Relaxation rate of a kinetically constrained spin chain

In equilibrium the sites of an infinite chain independently hold 0 or 1, with probabilities 2/3 and 1/3. Site i is redrawn at rate 1 in the surroundings 0·00, 0·11, 1·00, 1·11 and at rate 2 in the surroundings 0·01, 0·10 (the dot is site i), and is frozen otherwise. Bound the generator's gap Δ.

All bounds are rounded outwards (lower ones down, upper ones up). The percentage width comes from the printed bounds, as does the percentage after “at least”, which is rounded down.

Minus the generator is H = Σhᵢ, where hᵢ = g(1 − average over site i), and the rate g depends on the context, which is written with a dot for that site. A site with 11 on its right is always mobile, so that string can spread to free any site, and only constants are invariant.

On 2 free sites (in parentheses) between fixed ones, the slowest blocks of H are
0(00,01,10,11)01: [[3,−2,−1,0], [−4,6,0,−2], [−2,0,2,0], [0,−4,0,4]]/3, eigenvalues 0, 2/3, 4/3, 3
0(00,01,10,11)10: [[4,−2,−2,0], [−4,5,0,−1], [−4,0,4,0], [0,−2,0,2]]/3, characteristic polynomial x(9x³ − 45x² + 64x − 24), eigenvalues 0, 0.593, 1.61, 2.80
1(00,01,10,11)00: [[2,−1,−1,0], [−2,2,0,0], [−2,0,3,−1], [0,0,−2,2]]/3, characteristic polynomial x(x − 1)(3x² − 6x + 2), eigenvalues 0, (3 − √3)/3, 1, (3 + √3)/3
1(00,01,10)01: [[3,−2,−1], [−4,4,0], [−2,0,2]]/3, characteristic polynomial x(9x² − 27x + 16), eigenvalues 0, (9 − √17)/6, (9 + √17)/6
1(00,01,11)10: [[2,−2,0], [−4,5,−1], [0,−2,2]]/3, eigenvalues 0, 2/3, 7/3
1(00,01,10,11)11: [[1,−1,0,0], [−2,3,0,−1], [0,0,1,−1], [0,−2,−2,4]]/3, characteristic polynomial x(x − 1)(3x² − 6x + 1), eigenvalues 0, (3 − √6)/3, 1, (3 + √6)/3

On 3 free sites, the slowest blocks of H are
1(000,001,010,011,100,101,110,111)01: [[4,−2,−1,0,−1,0,0,0], [−4,6,0,−2,0,0,0,0], [−2,0,2,0,0,0,0,0], [0,−4,0,5,0,0,0,−1], [−2,0,0,0,5,−2,−1,0], [0,0,0,0,−4,4,0,0], [0,0,0,0,−2,0,2,0], [0,0,0,−2,0,0,0,2]]/3, characteristic polynomial x(729x⁷ − 7290x⁶ + 28593x⁵ − 56538x⁴ + 60606x³ − 35196x² + 10240x − 1152), eigenvalues 0, 0.313, 0.472, 0.836, 0.922, …
1(000,001,010,011,100,101,110,111)11: [[4,−1,−2,0,−1,0,0,0], [−2,3,0,−1,0,0,0,0], [−4,0,5,−1,0,0,0,0], [0,−2,−2,5,0,0,0,−1], [−2,0,0,0,3,−1,0,0], [0,0,0,0,−2,3,0,−1], [0,0,0,0,0,0,1,−1], [0,0,0,−2,0,−2,−2,6]]/3, characteristic polynomial x(x − 1)(81x⁶ − 729x⁵ + 2520x⁴ − 4188x³ + 3407x² − 1211x + 136), eigenvalues 0, 0.201, 0.551, 1, 1.30, …

A short certificate, checked exactly, is M = 0.35{h₁,h₂} + 0.4{h₂,h₃} + 0.25{h₃,h₄} + 0.48{h₁,h₃} + 0.52{h₂,h₄} + {h₁,h₄} + ΣᵢΣ_P aᵢ(P) g(P) Pᵢ ≥ 0, where h = Σg(P) P, with one projector P for each context:
context | g | a₁, a₂, a₃, a₄ | g − Σa
0·00 | 1 | −0.03, 0.14, 0.29, 0.27 | 0.33
0·01 | 2 | 0.34, 0.2, 0.7, 0.43 | 0.33
0·10 | 2 | 0, 0.75, 0.6, 0.32 | 0.33
0·11 | 1 | 0.2, 0.25, 0.1, 0.12 | 0.33
1·00 | 1 | 0.45, 0.45, −0.05, −0.18 | 0.33
1·11 | 1 | 0.3, 0.2, 0.25, −0.08 | 0.33
The anticommutators have total weight 1 at each distance up to 3, as in H², and farther terms commute and have products ≥ 0. So the translates of M add up to at most H² − 0.33H, and Δ ≥ 0.33.

Upper bounds. A test function Σₓe^(ikx)uₓ gives Δ ≤ f/S, its Dirichlet form over its variance, per site. Below, [w] is 1 where the string w occurs and 0 elsewhere. For u = [10] at k = π, f sums probability × rate × |change|² over one direction of each move that contributes: 0(1→0)00 8/81 × 2/3 × 1; 0(1→0)01 4/81 × 4/3 × 1; 1(1→0)00 4/81 × 2/3 × 4; 1(1→0)11 1/81 × 2/3 × 1. S is the Fourier sum of the covariances at all distances, and both come from unrounded values. The best few distinct bounds from each length of string, with k the best multiple of π/2 or π/3 for each u:
u | mean | covariance at distance 0, 1, … | k | S | f | Δ ≤
[0] | 2/3 | 2/9 | 0 | 2/9 | 62/243 | 31/27
[00] | 4/9 | 20/81, 8/81 | 0 | 4/9 | 52/81 | 13/9
[10] | 2/9 | 14/81, −4/81 | π | 22/81 | 22/81 | 1
[010] | 4/27 | 92/729, −16/729, 8/729 | π | 140/729 | 164/729 | 41/35
[111] | 1/27 | 26/729, 8/729, 2/729 | 0 | 46/729 | 2/27 | 27/23
[0111] | 2/81 | 158/6561, −4/6561, −4/6561, −4/6561 | 0 | 134/6561 | 154/6561 | 77/67
[01110] | 4/243 | 956/59049, −16/59049, −16/59049, −16/59049, … | π | 1004/59049 | 1600/59049 | 400/251
[111010] | 4/729 | 0.00546, −16/531441, −16/531441, −16/531441, … | π/3 | 0.00552 | 0.00952 | 1.73
Optimizing u on 2, 3, 7, 9 sites (2, 4, 64, 256 parameters, 0.5 s) gives Δ ≤ 0.974, 0.905, 0.7518, 0.7516 at k = 0, 7π/24, 23π/48, 23π/48.

Lower bounds. Let εₘ be the least nonzero level of m consecutive terms with the worst fixed boundary. Terms more than 2 apart commute, so their products are ≥ 0, and ‖h‖ ≤ 2. Squaring the block and adding its translates, as Knabe did, then gives Δ ≥ (mεₘ − 2² × 2)/(m − 2), which no length below makes positive. More flexibly, a semidefinite program makes Σᵢⱼhᵢhⱼ/(m − |i − j|) − γΣhᵢ/m + Y⊗1 − 1⊗Y ≥ 0 on the block, where Y acts on the excited states of m − 1 terms, within each class of strings that they connect. Over all translates Y cancels and only distant products are missing, so H² ≥ γH and Δ ≥ γ.
m | largest matrix | εₘ ≥ | that boundary | unknowns in Y | γ | seconds
3 | 8 | 0.2013 | 1…11 | 42 | 0.176 | 0.05
4 | 16 | 0.3030 | 1…10 | 217 | 0.585 | 0.08
5 | 32 | 0.3421 | 1…01 | 960 | 0.739 | 0.5
6 | 64 | 0.3538 | 1…10 | 3968 | 0.7494 | 16
7 | 128 | 0.3571 | 1…00 | – | not run | 0.07
8 | 256 | 0.3571 | 1…10 | – | not run | 0.3

What mattered at m = 5. Each version of that inequality is limited by a worst block state (uncertified), whose products at distance 0, 1, … add up to about the best γ, in units of its energy. With Y = 0 it has 41, 26, 18, 14, 1% of its energy on successive terms, whereas Y forces equal shares.
version | % of its energy in the leading contexts | products by distance | γ
Y = 0 | 1·00: 56, 1·11: 16, 0·01: 15, 0·00: 5, the rest: 8 | 1.196, −0.349, −0.927, 0.028, 0.007 | none
no products beyond distance 2 | 1·00: 26, 0·00: 22, 0·10: 17, 0·01: 17, the rest: 18 | 1.335, −0.533, −0.372 | 0.430
full | 1·00: 32, 0·10: 18, 0·00: 14, 0·01: 13, the rest: 23 | 1.312, −0.516, −0.229, 0.117, 0.055 | 0.739

So 0.7494 ≤ Δ ≤ 0.7516, a width of 0.29% of the upper bound. The level ε₈ ≤ 0.3572, with 48, 26, 14, 11, 1, <1, <1, ≈0% of its energy on successive terms, lies at least 52% below Δ: the ends put it inside the bulk gap.